Delsarte–Yudin and Cohn–Woo three-point bounds for 50 particles on the sphere S¹⁵ with the Gaussian core exp(−1.5r²)

N = 50 classical particles lie on the unit sphere in ℝ¹⁶, and r is the chord between two. The energy E sums exp(−1.5r²) over all 1225 pairs, and E₀ is its minimum.

Bounds are rounded outwards (lower ones down, upper ones up). The percentages that pairs and triples leave or close come from the printed bounds, and shares of the slack are rounded so that they add up.

With t = x·y = 1 − r²/2, a pair has f(t) = exp(3t − 3). The zonal polynomials of S¹⁵ are P₁ = t, P₂ = (16t² − 1)/15, P₃ = (6t³ − t)/5, P₄ = (120t⁴ − 36t² + 1)/85, … By the addition theorem, each structure factor S_k = 1 + (1/25) Σ_pairs P_k(t) is a sum of squares. For h = Σ c_k P_k,
E = 1250 c₀ − 25 h(1) + Σ_pairs (f − h) + 25 Σ_(k≥1) c_k S_k,
so E₀ ≥ 1250 c₀ − 25 h(1) if h ≤ f and c₁, c₂, … ≥ 0.

Where should h touch f? The uniform moments are ⟨t^j⟩ = 0, 1/16, 0, 1/96, … If S₁ to S_m vanished, a particle's 49 partners would have Σ t^j = 50⟨t^j⟩ − 1 = −1, 17/8, −1, −23/48, … up to j = m. Rule m, the Gauss or Radau quadrature for these sums, puts w partners at each root t of a polynomial. As f's derivatives are nonnegative, its Hermite interpolant there is an h ≤ f. Each has c_k ≥ 0, and proves E₀ ≥ 25 Σ w f. The last column is the rule's own 1 + Σ w P_(m+1)(t), which no real configuration can make negative. All entries are calculated from the unrounded t and w.
m | polynomial | t (w) | f(t) | lower bound | S_(m+1)
1 | 49t + 1 | −0.020 (49) | 0.04683 | 57.36 | −2.2
2 | (t + 1)(128t − 3) | −1 (2.1), 0.023 (46.9) | 0.002479, 0.05341 | 62.75 | −1.3
3 | 88t² + 40t − 3 | −0.520 (7.19), 0.066 (41.81) | 0.01046, 0.06061 | 65.226 | 1.4
At m = 4, the rule has a root outside (−1, 1). Rule 3 has S₅ = 1.3, S₆ = 0.84, S₇ = 0.96, S₈ = 1.0, S₉ = 1.0, and nothing negative up to k = 16, so by duality those degrees add nothing.

For an explicit h of degree 3, round the nodes to −0.5, −0.5, 0.1, 0.1 (doubled where h is tangent). Calculated unrounded and shown to 6 decimals, f's divided differences are
order 0: 0.011109, 0.011109, 0.067206, 0.067206
order 1: 0.033327, 0.093494, 0.201617
order 2: 0.100279, 0.180204
order 3: 0.133209
h = 0.011109 + 0.033327(t + 0.5) + 0.100279(t + 0.5)² + 0.133209(t + 0.5)²(t − 0.1)
= 0.049512 + 0.153587t + 0.220167t² + 0.133209t³
= 0.063272 + 0.175788 P₁ + 0.206406 P₂ + 0.111007 P₃.
Here f − h = (t + 0.5)²(t − 0.1)² f⁽⁴⁾(ξ)/24 ≥ 0, h(1) = 0.55647 and E₀ ≥ 65.17.

Could real particles follow rule 3? Call its shells A, B. The polynomials ℓ_a = Σ ℓ_ak P_k that are 1 on shell a and 0 on the others are 0.1119 − 1.7075 P₁, 0.8881 + 1.7075 P₁. Sums of their products would be uniform averages, so a pair in shell c, at t, would carry 50 Σ ℓ_ak ℓ_bk P_k(t)/n_k − ℓ_a(1)δ_bc − ℓ_b(1)δ_ac triangles with the other sides a and b, where n_k = 1, 16 counts harmonics. The table uses the unrounded t and ℓ.
ab on c | Gram determinant | count
AA on A | −0.093 | −0.921
AB on A | 0.49 | 7.113
BB on A | 0.716 | 34.695
AA on B | 0.49 | 1.224
AB on B | 0.716 | 5.968
BB on B | 0.988 | 34.84
The count is negative for AA on A. About one particle, each of its B partners would see others at azimuthal cosines −0.527 (×5.968), 0.062 (×34.84), so (from the unrounded values) their structure factors on S¹⁴ would start 0, 0, 0.17, 1.4, 1.23, 0.83.

For three distinct particles x, y, z let u = x·y, v = x·z, p = y·z − uv and q = (1 − u²)(1 − v²). The zonal polynomials of the azimuths about x become Q₀ = 1, Q₁ = p, Q₂ = (15p² − q)/14, Q₃ = (17p³ − 3pq)/14, Q₄ = (323p⁴ − 102p²q + 3q²)/224, Q₅ = (399p⁵ − 190p³q + 15pq²)/224, … Averaged over triples, M_k[i, j] = 48⟨u^i v^j Q_k⟩ + ⟨u^(i+j) (1 − u²)^k⟩ is positive semidefinite, by the same addition theorem, and the Gram determinant requires q ≥ p². A semidefinite program adds this up to total degree D, and interval arithmetic verifies its bound.
D | moments | nearest shells t (w) with w > 0.06, uncertified | lower bound | seconds
6 | 22 | −1 (0.1), −0.52 (7), 0.004 (9.4), 0.08 (32.6) | 65.285 | 0.2
8 | 40 | −0.59 (4.1), −0.31 (4.5), 0.07 (40.2), 0.53 (0.1) | 65.507 | 0.3
10 | 66 | −0.63 (3.9), −0.28 (2.3), −0.005 (28.8), 0.16 (14) | 65.625 | 0.6
12 | 101 | −0.6 (4.7), 0 (34.9), 0.2 (9.4) | 65.6508 | 5.0
14 | 146 | −0.6 (4.7), 0 (34.9), 0.2 (9.4) | no gain | 8.5
16 | 203 | −0.6 (4.7), 0 (34.9), 0.2 (9.4) | no gain | 15

The best of 1000 numerical descents has, numerically, 4 kinds of site (32 + 12 + 4 + 2), with t from −0.812 to 0.327. Its verified energy gives 65.6508 ≤ E₀ ≤ 65.7382. Random positions average 80.46, so the correlation energy (the amount that the upper bound saves) is 14.72. Pairs alone leave 3.5% of the correlation energy. Triples close 11.5% of that at D = 6, 54.9% at D = 8, 77.9% at D = 10, 82.9% at D = 12, 82.9% at D = 14 and 82.9% at D = 16, leaving 0.59%.

At D = 8 the gain over pairs (uncertified) falls to 52% without M₀, 20% without M₁ and 52% without M₂. It stays above 95% without any one of q ≥ p², M₃ and M₄. At D = 14, S₁ to S₅ are 0, 0.0025, 0, 1.6, 1.0 in the relaxed optimum (where 0 means under 10⁻⁴) and 3.3×10⁻⁹, 0.0068, 0.025, 1.6, 1.0 in the trial. On the trial, the certificate's slack comes from M₂ (40%), penalized triangles (29%), M₃ (15%), M₁ (9%) and smaller terms (7%). No pair's slack can exceed the gap, so interval bounds on it show that a ground state has every r ≥ 0.14.